Masses 1, 2, 4 and 4 with charges 3, 1, 3 and 3 in a 3D trap, at coupling 0.2

In the 3D continuum (ħ = 1), with no exchange symmetry imposed,
H = p₁²/2 + p₂²/4 + p₃²/8 + p₄²/8 + 3r₁²/2 + r₂²/2 + 3r₃²/2 + 3r₄²/2 + 0.6/r₁₂ + 1.8/r₁₃ + 1.8/r₁₄ + 0.6/r₂₃ + 0.6/r₂₄ + 1.8/r₃₄.
Bound the lowest energy E.

Final and intermediate bounds are rounded outwards (lower ones down, upper ones up), with their coefficients rounded in the safe direction. Gaps come from the printed bounds.

1. No repulsion. Dropping the positive repulsion leaves independent oscillators, so E ≥ (3/2)(√3 + √2/2 + √3/2 + √3/2) ≥ 6.256.

2. Tangents. By convexity in r², g/r ≥ 3g/(2d) − gr²/(2d³):
d = 1.7: 0.6/r₁₂ ≥ 0.5294 − 0.123r₁₂²/2
d = 1.5: 1.8/r₁₃ ≥ 1.8 − 0.534r₁₃²/2
d = 1.5: 1.8/r₁₄ ≥ 1.8 − 0.534r₁₄²/2
d = 1.5: 0.6/r₂₃ ≥ 0.6 − 0.178r₂₃²/2
d = 1.5: 0.6/r₂₄ ≥ 0.6 − 0.178r₂₄²/2
d = 1.3: 1.8/r₃₄ ≥ 2.0769 − 0.820r₃₄²/2
The potential is then at least 7.4063 + Σ Kᵢⱼrᵢ·rⱼ/2, with K = [1.809, 0.123, 0.534, 0.534; 0.123, 0.521, 0.178, 0.178; 0.534, 0.178, 1.468, 0.82; 0.534, 0.178, 0.82, 1.468].

3. A sum of squares. For symmetric B and the mass matrix M, Σ ‖(∇ⱼ + (Br)ⱼ)ψ‖²/(2mⱼ) ≥ 0 says that the kinetic energy plus r·BM⁻¹Br/2 is at least (3/2)Σ Bᵢᵢ/mᵢ. B = [1.32, 0.06, 0.26, 0.26; 0.06, 0.99, 0.13, 0.13; 0.26, 0.13, 2.25, 0.66; 0.26, 0.13, 0.66, 2.25] leaves
K − BM⁻¹B = [0.031, −0.0028, −0.00225, −0.00225; −0.0028, 0.0189, 0.003475, 0.003475; −0.00225, 0.003475, 0.017425, 0.00145; −0.00225, 0.003475, 0.00145, 0.017425],
which is diagonally dominant, hence nonnegative. Dropping it, E ≥ 7.4063 + (3/2)(1.32 + 0.99/2 + 2.25/4 + 2.25/4) ≥ 11.816.

4. A Gaussian trial state. In exp(−r·Cr/20), ⟨pᵢ²⟩ = 0.15Cᵢᵢ, and each Cartesian component has the covariance 5C⁻¹. A component of rᵢⱼ has the variance σ² = 5(C⁻¹ᵢᵢ + C⁻¹ⱼⱼ − 2C⁻¹ᵢⱼ), and ⟨1/rᵢⱼ⟩ = √(2/π)/σ. Take C = [12, 1, 3, 3; 1, 9, 1, 1; 3, 1, 21, 7; 3, 1, 7, 21], whose leading minors are 12, 107, 2160, 39508, with C⁻¹ = [3500, −308, −364, −364; −308, 4452, −126, −126; −364, −126, 2160, −662; −364, −126, −662, 2160]/39508.
Kinetic energy: 0.075(12 + 9/2 + 21/4 + 21/4) = 2.025
Trap: (15/2)(3·3500 + 4452 + 3·2160 + 3·2160)/39508 ≤ 5.2987
Repulsion: √(15803.2/π)·(0.6/√8568 + 1.8/√6388 + 1.8/√6388 + 0.6/√6864 + 0.6/√6864 + 1.8/√5644) ≤ 6.3810
So E ≤ 2.025 + 5.2987 + 6.3810 ≤ 13.705.

Result: 11.816 ≤ E ≤ 13.705. The gap is 25.4% of the trial energy's rise above step 1, 7.449.

Second case. With no exchange symmetry imposed,
H = p₁²/2 + p₂²/4 + p₃²/8 + p₄²/8 + 3r₁²/2 + r₂²/2 + 3r₃²/2 + 3r₄²/2 + 1.5/r₁₂ + 4.5/r₁₃ + 4.5/r₁₄ + 1.5/r₂₃ + 1.5/r₂₄ + 4.5/r₃₄.

1. No repulsion. Dropping the positive repulsion leaves independent oscillators, so E ≥ (3/2)(√3 + √2/2 + √3/2 + √3/2) ≥ 6.25.

2. Tangents. By convexity in r², g/r ≥ 3g/(2d) − gr²/(2d³):
d = 2: 1.5/r₁₂ ≥ 1.125 − 0.188r₁₂²/2
d = 1.8: 4.5/r₁₃ ≥ 3.75 − 0.772r₁₃²/2
d = 1.8: 4.5/r₁₄ ≥ 3.75 − 0.772r₁₄²/2
d = 2: 1.5/r₂₃ ≥ 1.125 − 0.188r₂₃²/2
d = 2: 1.5/r₂₄ ≥ 1.125 − 0.188r₂₄²/2
d = 1.7: 4.5/r₃₄ ≥ 3.970 − 0.916r₃₄²/2
The potential is then at least 14.845 + Σ Kᵢⱼrᵢ·rⱼ/2, with K = [1.268, 0.188, 0.772, 0.772; 0.188, 0.436, 0.188, 0.188; 0.772, 0.188, 1.124, 0.916; 0.772, 0.188, 0.916, 1.124].

3. A sum of squares. B = [1.07, 0.1, 0.45, 0.45; 0.1, 0.9, 0.13, 0.13; 0.45, 0.13, 1.72, 0.82; 0.45, 0.13, 0.82, 1.72] leaves
K − BM⁻¹B = [0.01685, 0.00675, −0.00175, −0.00175; 0.00675, 0.01255, 0.00195, 0.00195; −0.00175, 0.00195, 0.00535, −0.00015; −0.00175, 0.00195, −0.00015, 0.00535],
which is diagonally dominant, hence nonnegative. Dropping it, E ≥ 14.845 + (3/2)(1.07 + 0.9/2 + 1.72/4 + 1.72/4) ≥ 18.41.

4. A Gaussian trial state. Take C = [10, 1, 5, 5; 1, 7, 2, 2; 5, 2, 16, 8; 5, 2, 8, 16], whose leading minors are 10, 69, 909, 10128, with C⁻¹ = [1280, −32, −264, −264; −32, 1520, −120, −120; −264, −120, 909, −357; −264, −120, −357, 909]/10128.
Kinetic energy: 0.075(10 + 7/2 + 16/4 + 16/4) ≤ 1.613
Trap: (15/2)(3·1280 + 1520 + 3·909 + 3·909)/10128 ≤ 8.008
Repulsion: √(4051.2/π)·(1.5/√2864 + 4.5/√2717 + 4.5/√2717 + 1.5/√2669 + 1.5/√2669 + 4.5/√2532) ≤ 12.504
So E ≤ 1.613 + 8.008 + 12.504 = 177/8 ≤ 22.13.

Result: 18.41 ≤ E ≤ 22.13. The gap is 23.4% of the trial energy's rise above step 1, 15.88.

Third case. With no exchange symmetry imposed,
H = p₁²/2 + p₂²/4 + p₃²/8 + p₄²/8 + 3r₁²/2 + r₂²/2 + 3r₃²/2 + 3r₄²/2 + 3/r₁₂ + 9/r₁₃ + 9/r₁₄ + 3/r₂₃ + 3/r₂₄ + 9/r₃₄.

1. No repulsion. As in the last case.

2. Tangents. By convexity in r², g/r ≥ 3g/(2d) − gr²/(2d³):
d = 2.3: 3/r₁₂ ≥ 1.956 − 0.247r₁₂²/2
d = 2.2: 9/r₁₃ ≥ 6.136 − 0.846r₁₃²/2
d = 2.2: 9/r₁₄ ≥ 6.136 − 0.846r₁₄²/2
d = 2.2: 3/r₂₃ ≥ 2.045 − 0.282r₂₃²/2
d = 2.2: 3/r₂₄ ≥ 2.045 − 0.282r₂₄²/2
d = 2.2: 9/r₃₄ ≥ 6.136 − 0.846r₃₄²/2
The potential is then at least 24.454 + Σ Kᵢⱼrᵢ·rⱼ/2, with K = [1.061, 0.247, 0.846, 0.846; 0.247, 0.189, 0.282, 0.282; 0.846, 0.282, 1.026, 0.846; 0.846, 0.282, 0.846, 1.026].

3. A sum of squares. B = [0.94, 0.15, 0.56, 0.56; 0.15, 0.51, 0.25, 0.25; 0.56, 0.25, 1.5, 0.67; 0.56, 0.25, 0.67, 1.5] leaves
K − BM⁻¹B = [0.00935, −0.00225, −0.00295, −0.00295; −0.00225, 0.0052, −0.001375, −0.001375; −0.00295, −0.001375, 0.006425, −0.00135; −0.00295, −0.001375, −0.00135, 0.006425],
which is diagonally dominant, hence nonnegative. Dropping it, E ≥ 24.454 + (3/2)(0.94 + 0.51/2 + 1.5/4 + 1.5/4) ≥ 27.37.

4. A Gaussian trial state. Take C = [9, 2, 6, 6; 2, 5, 2, 2; 6, 2, 13, 8; 6, 2, 8, 13], whose leading minors are 9, 41, 365, 2625, with C⁻¹ = [485, −90, −130, −130; −90, 585, −30, −30; −130, −30, 365, −160; −130, −30, −160, 365]/2625.
Kinetic energy: 0.075(9 + 5/2 + 13/4 + 13/4) = 1.35
Trap: (15/2)(3·485 + 585 + 3·365 + 3·365)/2625 ≤ 12.086
Repulsion: √(1050/π)·(3/√1250 + 9/√1110 + 9/√1110 + 3/√1010 + 3/√1010 + 9/√1050) ≤ 19.958
So E ≤ 1.35 + 12.086 + 19.958 ≤ 33.40.

Result: 27.37 ≤ E ≤ 33.40. The gap is 22.2% of the trial energy's rise above step 1, 27.15.